15 free fermions in a floor plan of twelve rectangles

· · · A ·
· B C D ·
E F G H I
J K L · ·

The lettered columns are 1, 1, 1, 1 and 2 wide, and the rows, from the top, 1, 2, 2 and 2 high. Spinless fermions fill the lowest 15 levels λₙ of the continuum −∇² in their union, which has hard walls. Bound each level and the total energy. What would spin change?

Bounds are rounded outwards (lower ones down, upper ones up). Gaps and percentages come from the printed bounds.

With area 25, the Li–Yau bound on the sum is 2π×15²/25 ≥ 56.54. Cutting the region into rectangles, and freeing each side that isn't entirely wall, lowers every level. A rectangle's levels are π² times the sum of (half-waves/length)² along x and y:

piece | size | hard on | levels/π²
A | 1×1 | left, right, top | too high: 1 + (1/2)² = 5/4
BCD | 3×2 | left, right | (1/3)² + 0 = 1/9; (1/3)² + (1/2)² = 13/36; (2/3)² + 0 = 4/9; (2/3)² + (1/2)² = 25/36; too high: 1 + 0 = 1
EFGJKL | 3×4 | left, bottom | (1/6)² + (1/8)² = 25/576; (1/6)² + (3/8)² = 97/576; (1/2)² + (1/8)² = 17/64; (1/2)² + (3/8)² = 25/64; (1/6)² + (5/8)² = 241/576; (1/2)² + (5/8)² = 41/64; (5/6)² + (1/8)² = 409/576; too high: (1/6)² + (7/8)² = 457/576
HI | 3×2 | right, bottom | (1/6)² + (1/4)² = 13/144; (1/2)² + (1/4)² = 5/16; (1/6)² + (3/4)² = 85/144; (5/6)² + (1/4)² = 109/144; too high: (1/2)² + (3/4)² = 13/16

Hard partitions raise every level:

piece | size | levels/π²
A | 1×1 | too high: 1 + 1 = 2
BCD, HI | 3×2 | (1/3)² + (1/2)² = 13/36; (2/3)² + (1/2)² = 25/36; (1/3)² + 1 = 10/9; 1 + (1/2)² = 5/4; too high: (2/3)² + 1 = 13/9
EFGJKL | 3×4 | (1/3)² + (1/4)² = 25/144; (1/3)² + (1/2)² = 13/36; (2/3)² + (1/4)² = 73/144; (1/3)² + (3/4)² = 97/144; (2/3)² + (1/2)² = 25/36; (2/3)² + (3/4)² = 145/144; 1 + (1/4)² = 17/16; (1/3)² + 1 = 10/9; 1 + (1/2)² = 5/4; too high: (2/3)² + 1 = 13/9

Crouzeix–Raviart levels μₙ on triangles of diameter at most h give 1/λₙ ≤ 1/μₙ + (0.1893h)² (Liu). This proves λ₁₉ ≥ 12.1, which lets the Lehmann–Goerisch method turn 18 piecewise polynomial Ritz functions into lower bounds. Level by level, there are four lower bounds and two upper ones:

n | ≥ cut | ≥ enclosing 6×7 box | ≥ Liu | ≥ Lehmann | ≤ Ritz | ≤ partitioned
1 | 0.42 | 0.47 | 1.15 | 1.16670 | 1.16672 | 1.72
2 | 0.89 | 1.07 | 2.00 | 2.01751 | 2.01753 | 3.57
3 | 1.09 | 1.29 | 2.95 | 2.97510 | 2.97512 | 3.57
4 | 1.66 | 1.90 | 3.34 | 3.36724 | 3.36726 | 3.57
5 | 2.62 | 2.08 | 4.20 | 4.23956 | 4.23958 | 5.01
6 | 3.08 | 2.66 | 5.05 | 5.10621 | 5.10623 | 6.65
7 | 3.56 | 2.90 | 5.19 | 5.24533 | 5.24536 | 6.86
8 | 3.85 | 3.27 | 6.16 | 6.22703 | 6.22705 | 6.86
9 | 4.12 | 3.49 | 6.60 | 6.67773 | 6.67776 | 6.86
10 | 4.38 | 4.28 | 7.01 | 7.10254 | 7.10259 | 9.94
11 | 5.82 | 4.31 | 8.38 | 8.49773 | 8.49784 | 10.49
12 | 6.32 | 4.58 | 8.97 | 9.11890 | 9.11906 | 10.97
13 | 6.85 | 5.19 | 9.37 | 9.54153 | 9.54180 | 10.97
14 | 7.00 | 5.30 | 9.81 | 10.00354 | 10.00402 | 10.97
15 | 7.47 | 5.69 | 10.70 | 10.89253 | 10.89322 | 12.34

Below, bracketing sums the cut and partitioned columns, and the finer Liu row and the last row sum theirs. The other rows are separate runs. Rows with a polynomial degree use Lehmann–Goerisch and Ritz, on meshes that are plain or graded towards the re-entrant corners. Liu's totals are compared with the last upper bound.

method | size | total ≥ | total ≤ | gap/upper | time
bracketing | 4 and 4 pieces | 59 | 111 | 47% | –
Liu, h = 0.71 | 406 edges | 77.13 | – | 16% | 70 ms
Liu, h = 0.18 | 6808 edges | 90.88 | – | 1.4% | 1.1 s
degree 2 | 119 functions | no bound, as Ritz value 18 is 12.93 | 96.23 | – | 10 ms
degree 3 | 286 functions | 87.8 | 92.7 | 5.3% | 40 ms
degree 3, graded | 694 functions | 90.1 | 92.4 | 2.5% | 70 ms
degree 5, graded | 3156 functions | 92.1791 | 92.1812 | 0.0023% | 0.3 s

With spin ½, the 15 particles can share orbitals.

up, down | lower | upper | share of the polarized energy
14, 1 | 82.453 | 82.455 | 89%
13, 2 | 74.467 | 74.469 | 81%
12, 3 | 67.900 | 67.902 | 74%
11, 4 | 62.149 | 62.150 | 67%
10, 5 | 57.891 | 57.892 | 63%
9, 6 | 55.894 | 55.896 | 61%
8, 7 | 54.462 | 54.463 | 59%